Temple's inequality for a quadratic-plus-sextic potential in five dimensions

(a) A particle in five dimensions has H = −∇² + V with V = 2r⁶ + r²/4 (ħ²/2m = 1). E₀ is its lowest energy. Enclose E₀ from the mean and variance of H in simple states, with a proved bound on the next level.
(b) As in (a), with V = 2r⁶ + 9r².

Bounds are rounded outwards (lower ones down, upper ones up), and energy variances are rounded up. Gaps and percentages come from the rounded numbers as printed.

(a) The ground state has no node, so work among radial states. Here ∇²ψ = ψ″ + 4ψ′/r, with weight r⁴.

Let E₁ be the next level in this sector. The harmonic potential V₀ = 9r² has levels eₙ = 3(4n + 5). Since
  V − V₀ + 36/5 = 2r⁶ − 35r²/4 + 36/5 = 2r²(r² − 5/4)² + 5(r² − 6/5)² + r²/8 ≥ 0
min–max gives E₁ ≥ 27 − 36/5 = 99/5.

If E₁ ≥ ρ, then (H − E₀)(H − ρ) ≥ 0, so a state of mean energy η < ρ and variance σ² gives Temple's bounds η − σ²/(ρ − η) ≤ E₀ ≤ η. Take ρ = 99/5.

For ψ = φ = e^(−7r²/4), (H − 35/2)ψ = (2r⁶ − 12r²)φ. Averaging over the normalized φ², ⟨rⁿ⁺²⟩/⟨rⁿ⟩ = (n + 5)/7, so ⟨r²⟩ = 5/7, ⟨r⁴⟩ = 5/7, ⟨r⁶⟩ = 45/49, ⟨r⁸⟩ = 495/343 and ⟨r¹²⟩ = 96525/16807. Then
  (ψ, (H − 35/2)ψ) = ⟨2r⁶ − 12r²⟩ = 90/49 − 60/7 = −330/49
  ‖(H − 35/2)ψ‖² = ⟨4r¹² − 48r⁸ + 144r⁴⟩ = 386100/16807 − 23760/343 + 720/7 = 950580/16807
so η = 35/2 − 330/49 = 1055/98 and σ² = 950580/16807 − (330/49)² < 11.3. Thus E₀ ≥ 1055/98 − 11.3/(99/5 − 1055/98) > 9.51.

So 9.51 ≤ E₀ ≤ 10.77, a gap of 12% of the zero-point energy. Numerically (uncertified) E₀ ≈ 10.279. On the same scale the lower bound misses it by 7.5%, and the upper by 4.8%. With the numerical E₁ ≈ 25.56 for ρ, this state would give about 10.002 (uncertified).

(b) The harmonic potential V₀ = 16r² has levels eₙ = 4(4n + 5). Since
  V − V₀ + 21/4 = 2r⁶ − 7r² + 21/4 = (r² − 1)²(2r² + 3) + (r² − 3/2)² ≥ 0
min–max gives E₁ ≥ 36 − 21/4 = 123/4.

Take ρ = 123/4.

For ψ = φ = e^(−2r²), (H − 20)ψ = (2r⁶ − 7r²)φ. Averaging over the normalized φ², ⟨rⁿ⁺²⟩/⟨rⁿ⟩ = (n + 5)/8, so ⟨r²⟩ = 5/8, ⟨r⁴⟩ = 35/64, ⟨r⁶⟩ = 315/512, ⟨r⁸⟩ = 3465/4096 and ⟨r¹²⟩ = 675675/262144. Then
  (ψ, (H − 20)ψ) = ⟨2r⁶ − 7r²⟩ = 315/256 − 35/8 = −805/256
  ‖(H − 20)ψ‖² = ⟨4r¹² − 28r⁸ + 49r⁴⟩ = 675675/65536 − 24255/1024 + 1715/64 = 879515/65536
so η = 20 − 805/256 = 4315/256 and σ² = 879515/65536 − (805/256)² < 3.54. Thus E₀ ≥ 4315/256 − 3.54/(123/4 − 4315/256) > 16.600.

So 16.600 ≤ E₀ ≤ 16.856, a gap of 1.5% of the zero-point energy. Numerically (uncertified) E₀ ≈ 16.7629. On the same scale the lower bound misses it by 0.97%, and the upper by 0.56%. With the numerical E₁ ≈ 34.23 for ρ, this state would give about 16.6517 (uncertified).